Bounds on the spin states of a ligand-bridged chain of ions of spin 1/2, 1 and 1/2, with a hole

The cluster has six orbitals and seven electrons, with model parameters in eV:
- ions A and C: orbital d₁ at ε = 0; U = 5
- ligands L and M: orbital p at ε = 0; no interaction
- ion B: orbitals d₁ and d₂ at ε = −3.4; U = 5, J = 0.8
Each atom has Σ εᵢnᵢ + U Σ nᵢ↑nᵢ↓, plus Kanamori's (U − 5J/2)nᵢnⱼ − 2J Sᵢ·Sⱼ + J(c†ᵢ↑c†ᵢ↓cⱼ↓cⱼ↑ + h.c.) for each pair of its orbitals. The hopping −t Σσ (c†ᵢσ cⱼσ + h.c.) has t = 0.8 for A(d₁)–L(p), B(d₁)–L(p), B(d₁)–M(p) and C(d₁)–M(p).

E(S) is this finite model's lowest energy with total spin S, measured from −4.2 eV, the rounded minimum without hopping. Which spin is lowest, and how much of the Hilbert space does a proof need?

Bounds are rounded outwards (lower ones down, upper ones up, after a tiny safety margin that can shift even round values). Differences and percentages come from the printed numbers.

Write n(s) for an atom with n electrons and spin s. The atomic multiplets used below are
- A and C: 0(0) at 0; 1(1/2) at 0; 2(0) at 5
- L and M: 0 for any filling
- B: 1(1/2) at −3.4; 2(1) at −4.2; 2(0) at −2.6; 3(1/2) at 0.8

Sort the states of spin S into classes by the multiplet on each atom, merging classes that differ by a symmetry of the bond pattern. If a state's parts have lengths xₖ, then ⟨H⟩ ≥ Σ fₖxₖ² − 2Σ τₖₗxₖxₗ, where fₖ is class k's atomic energy and τₖₗ, for l < k, is the norm of the hopping between two classes. So this comparison matrix's lowest eigenvalue bounds E(S) from below. H also conserves the parity of the electron count in each of {A(d₁), L(p), B(d₁), M(p), C(d₁)} and B(d₂), so each parity sector can have its own matrix, and E(S) is at least the least of their bounds. Numerically a lowest state lies in (even, odd) for S = 1/2, 3/2 and 5/2. There the matrix has 33 classes for S = 1/2, 21 classes for S = 3/2 and three classes for S = 5/2, of which the table lists the main ones.

class | A L B M C | f | τ to earlier rows, S = 1/2 | τ to earlier rows, S = 3/2 | τ to earlier rows, S = 5/2 | x² at the bound, S = 3/2 | true weight
1 | 1(1/2) 2(0) 2(1) 1(1/2) 1(1/2) | 0 | – | – | – | 0.523 | 0.524
2 | 1(1/2) 2(0) 2(1) 2(0) 0(0) | 0 | 1.13 to 1 | 1.13 to 1 | no such state | 0.199 | 0.213
3 | 1(1/2) 2(0) 1(1/2) 2(0) 1(1/2) | 0.8 | 1.39 to 1 | 1.39 to 1 | no such state | 0.165 | 0.166
4 | 1(1/2) 2(0) 2(0) 1(1/2) 1(1/2) | 1.6 | 0.800 to 3 | 0.800 to 3 | no such state | 0.021 | 0.018
5 | 1(1/2) 2(0) 2(0) 2(0) 0(0) | 1.6 | 1.13 to 4 | no such state | no such state | – | –
6 | 1(1/2) 1(1/2) 3(1/2) 1(1/2) 1(1/2) | 5 | 1.13 to 1, 0.980 to 4 | 1.13 to 1, 0.980 to 4 | 1.13 to 1 | 0.023 | 0.015
7 | 1(1/2) 1(1/2) 3(1/2) 2(0) 0(0) | 5 | 0.800 to 2, 0.800 to 5, 1.60 to 6 | 0.800 to 2, 1.13 to 6 | no such state | 0.005 | 0.005
8 | 1(1/2) 2(0) 3(1/2) 0(0) 1(1/2) | 5 | 0.980 to 1, 0.566 to 4 | 0.980 to 1, 0.566 to 4 | no such state | 0.014 | 0.013
9 | 1(1/2) 2(0) 3(1/2) 1(1/2) 0(0) | 5 | 0.800 to 2, 0.800 to 5, 0.800 to 8 | 0.800 to 2, 0.800 to 8 | no such state | 0.004 | 0.005
10 | 2(0) 0(0) 2(1) 2(0) 1(1/2) | 5 | 1.13 to 1 | 1.13 to 1 | no such state | 0.017 | 0.014
11 | 2(0) 1(1/2) 2(1) 1(1/2) 1(1/2) | 5 | 0.800 to 1 | 0.800 to 1 | 0.800 to 1 | 0.013 | 0.012
12 | 2(0) 1(1/2) 2(1) 2(0) 0(0) | 5 | 0.800 to 2, 1.13 to 11 | 0.800 to 2, 1.13 to 11 | no such state | 0.005 | 0.005
13 | 2(0) 1(1/2) 1(1/2) 2(0) 1(1/2) | 5.8 | 1.13 to 3, 0.800 to 10, 0.980 to 11 | 1.13 to 3, 0.800 to 10, 0.980 to 11 | no such state | 0.008 | 0.008
14 | 2(0) 0(0) 3(1/2) 1(1/2) 1(1/2) | 10 | 1.60 to 6, 0.800 to 10, 0.980 to 11 | 1.13 to 6, 0.800 to 10, 0.980 to 11 | no such state | 0.001 | 0.0005
the rest | … | … | … | … | … | 0.002 | 0.001

With their entries unrounded, the whole matrices' lowest eigenvalues are at least −2.2663, −2.2021 and −0.3584. Next, keep all states below a cut in f. Alone they give an upper bound. Keeping their coupling to the rest, whose own block is replaced by floors from its comparison matrix, gives a lower bound. For S = 3/2 the cuts keep 10, 14, 58, 64 and 84 of 84 states. The last row is a verified diagonalization, and the others took 0.7 s in all.

method | E(1/2) | E(3/2) | E(5/2)
classes by charge alone | ≥ −2.4427 | ≥ −2.3467 | ≥ −0.3584
classes by multiplet | ≥ −2.3637 | ≥ −2.2699 | ≥ −0.3584
classes by multiplet and parity | ≥ −2.2663 | ≥ −2.2021 | ≥ −0.3584
cut at 1 eV | [−2.267, −1.367] | [−2.203, −1.405] | [−0.359, 0.001]
cut at 3 eV | [−2.256, −1.407] | [−2.068, −1.444] | [−0.359, 0.001]
cut at 6 eV | [−1.9255, −1.8797] | [−1.9162, −1.8988] | [−0.3584, −0.3583]
cut at 10 eV | [−1.9123, −1.8844] | [−1.9162, −1.9017] | [−0.3584, −0.3583]
cut at 16 eV | [−1.9106, −1.9105] | [−1.9162, −1.9161] | [−0.3584, −0.3583]
all states | [−1.91051, −1.91050] | [−1.91615, −1.91614] | [−0.35833, −0.35832]

For S = 3/2 the multiplet bound in the sector shown misses the last row's upper end by 0.28596 eV, or 15% of |E(3/2)|, which measures the gain from hopping. Making the true state's couplings between classes all negative changes nothing, so the slack comes from its parts not attaining the norms and floors. The ground state is a quartet, and the doublet is 5.63 to 5.65 meV higher. Given its upper bound, the rows down to the cut at 10 eV already exclude the other spins shown. Comparing the bounds by multiplet and parity with each other would wrongly favour S = 1/2.

With every hopping scaled, the bound by multiplet and parity and a numerical eigenvector give these brackets.

factor | E(1/2) | E(3/2) | E(5/2) | width/|E(3/2)|
0.25 | [−0.382, −0.336] | [−0.381, −0.339] | [−0.02389, −0.02388] | 12%
0.5 | [−0.911, −0.778] | [−0.904, −0.787] | [−0.09423, −0.09422] | 15%
1.5 | [−3.915, −3.281] | [−3.713, −3.237] | [−0.75116, −0.75115] | 15%
2 | [−5.770, −4.833] | [−5.356, −4.679] | [−1.23230, −1.23229] | 14%